Rydberg blockade on a 14-site patch of the square lattice, at detuning Δ = 0

14 atoms sit on a square grid of spacing 1 (dots are empty):
  .  .  .  1  .
  .  .  .  2  3
  .  4  5  6  7
  8  9 10 11  .
 12  . 13 14  .
A radius of 1.6 blockades 31 pairs. No such pair may be doubly excited. In units of half the Rabi frequency, H = −Σ σˣᵢ − Δk on the allowed configurations, where k counts excited atoms and Δ = 0. Bound the lowest energy E₀.

Bounds, including those on Hψ/ψ, ⟨k⟩ and the cliques' levels, are rounded outwards (lower ones down, upper ones up). Widths come from the printed bounds.

Keeping the blockade only inside the cliques {1}, {2,3,6,7}, {4,5,9}, {8,12}, {10,11,13,14} enlarges the space, which can only lower the energy. Each clique is then a superatom whose drive grows as √size, with lowest level −√4 = −2, −√3 > −1.733, −√2 > −1.415 and −√1 = −1, so E₀ ≥ −2×2 − 1.733 − 1.415 − 1 = −8.148.

Off-diagonal elements are ≤ 0, so E₀ ≥ min Hψ/ψ for any ψ > 0 (Barta). The N(k) configurations with k excitations leave at most F(k) atoms free to be excited. Take ψ = 0.6ᵏ. Then Hψ/ψ (last column) is lowest for an excited set that leaves the most free:
k | N | such a set | its free atoms | F | −k/0.6 − 0.6F ≥
0 | 1 | {} | {1…14} | 14 | −8.4
1 | 14 | {1} | {4…14} | 11 | −8.27
2 | 60 | {1,7} | {4,5,8,9,10,12,13,14} | 8 | −8.14
3 | 93 | {1,4,12} | {6,7,11,13,14} | 5 | −8
4 | 47 | {1,4,6,12} | {13,14} | 2 | −7.87
5 | 8 | {1,4,6,12,13} | {} | 0 | −8.34
So this ψ gives E₀ ≥ −8.40. From above, ψ = 0.55ᵏ weights the rows by N×0.3025ᵏ ≈ 1, 4.24, 5.49, 2.57, 0.394, 0.0203. The unrounded weights give ⟨k⟩ ≥ 1.794, so E₀ ≤ −(2/0.55)⟨k⟩ ≤ −6.52.

Now let ψ be any function of k. Barta gives E₀ ≥ −8.1 if every ratio r(k) = ψ(k+1)/ψ(k) has F(k)r(k) ≤ 8.1 − k/r(k−1). Rounding each down:
  r(0) = 8.1/14 → 0.578
  r(1) = (8.1 − 1/0.578)/11 → 0.579
  r(2) = (8.1 − 2/0.579)/8 → 0.58
  r(3) = (8.1 − 3/0.58)/5 → 0.585
  r(4) = (8.1 − 4/0.585)/2 → 0.631
and finally 8.1 − 5/0.631 ≈ 0.18 ≥ 0. This is a tridiagonal eigenproblem with squared off-diagonals (k+1)F(k) = 14, 22, 24, 20, 10. Rayleigh's upper bound replaces F(k) by its mean (k+1)N(k+1)/N(k), giving 14, 2²×60/14 ≈ 17.1, 3²×93/60 ≈ 14.0, 4²×47/93 ≈ 8.09, 5²×8/47 ≈ 4.26.

Or each excited atom brings its own factor:
atoms | neighbours | factor | true occupation ≈
1 | 1: {2,3} | 0.85 | 0.34
12 | 12: {8,9} | 0.67 | 0.31
8 | 8: {4,9,12} | 0.66 | 0.12
14 | 14: {10,11,13} | 0.57 | 0.22
3 | 3: {1,2,6,7} | 0.37 | 0.07
4 | 4: {5,8,9,10} | 0.67 | 0.19
7 | 7: {2,3,6,11} | 0.65 | 0.22
13 | 13: {9,10,11,14} | 0.57 | 0.18
2 | 2: {1,3,5,6,7} | 0.37 | 0.04
5 | 5: {2,4,6,9,10,11} | 0.59 | 0.14
6 | 6: {2,3,5,7,10,11} | 0.56 | 0.09
9 | 9: {4,5,8,10,12,13} | 0.34 | 0.03
11 | 11: {5,6,7,10,13,14} | 0.5 | 0.04
10 | 10: {4,5,6,9,11,13,14} | 0.29 | 0.03
Of the 223 configurations, none is worse than the first of these three:
  {1,4,6,12,14} excited, none free: −1/0.85 − 2/0.67 − 1/0.56 − 1/0.57 ≥ −7.702
  {1,4,6,12,13} excited, none free: −1/0.85 − 2/0.67 − 1/0.56 − 1/0.57 ≥ −7.702
  {3,4,11,12} excited, none free: −1/0.37 − 2/0.67 − 1/0.5 ≥ −7.688
So E₀ ≥ −7.702, against −8.40 with one factor.

Barta's and Rayleigh's bounds, each optimized separately, with parameters counted after symmetry and widths relative to the 6.8068 that driving provably gains:
  ψ(k), from the two tridiagonal eigenvalues (5 parameters): [−8.0933, −6.5600], 23%
  a factor per excited atom (14 parameters): [−7.6715, −6.7817], 13%
  × a function of k (18 parameters): [−7.3168, −6.7892], 7.8%
  × a factor per free atom (29 parameters): [−6.9017, −6.8056], 1.4%
  × pair factors at distance 2 in the blockade graph (55 parameters): [−6.8485, −6.8062], 0.62%
  eigenvector (all 223 configurations): [−6.8069, −6.8068]

Eigenvectors also give E₀ ≥ −6.3295 at Δ = −0.25 and −7.344 at 0.25. By concavity in Δ, the ground state's ⟨k⟩ lies between 4(6.8068 − 6.3295) = 1.9092 and 4(7.344 − 6.8068) = 2.1488.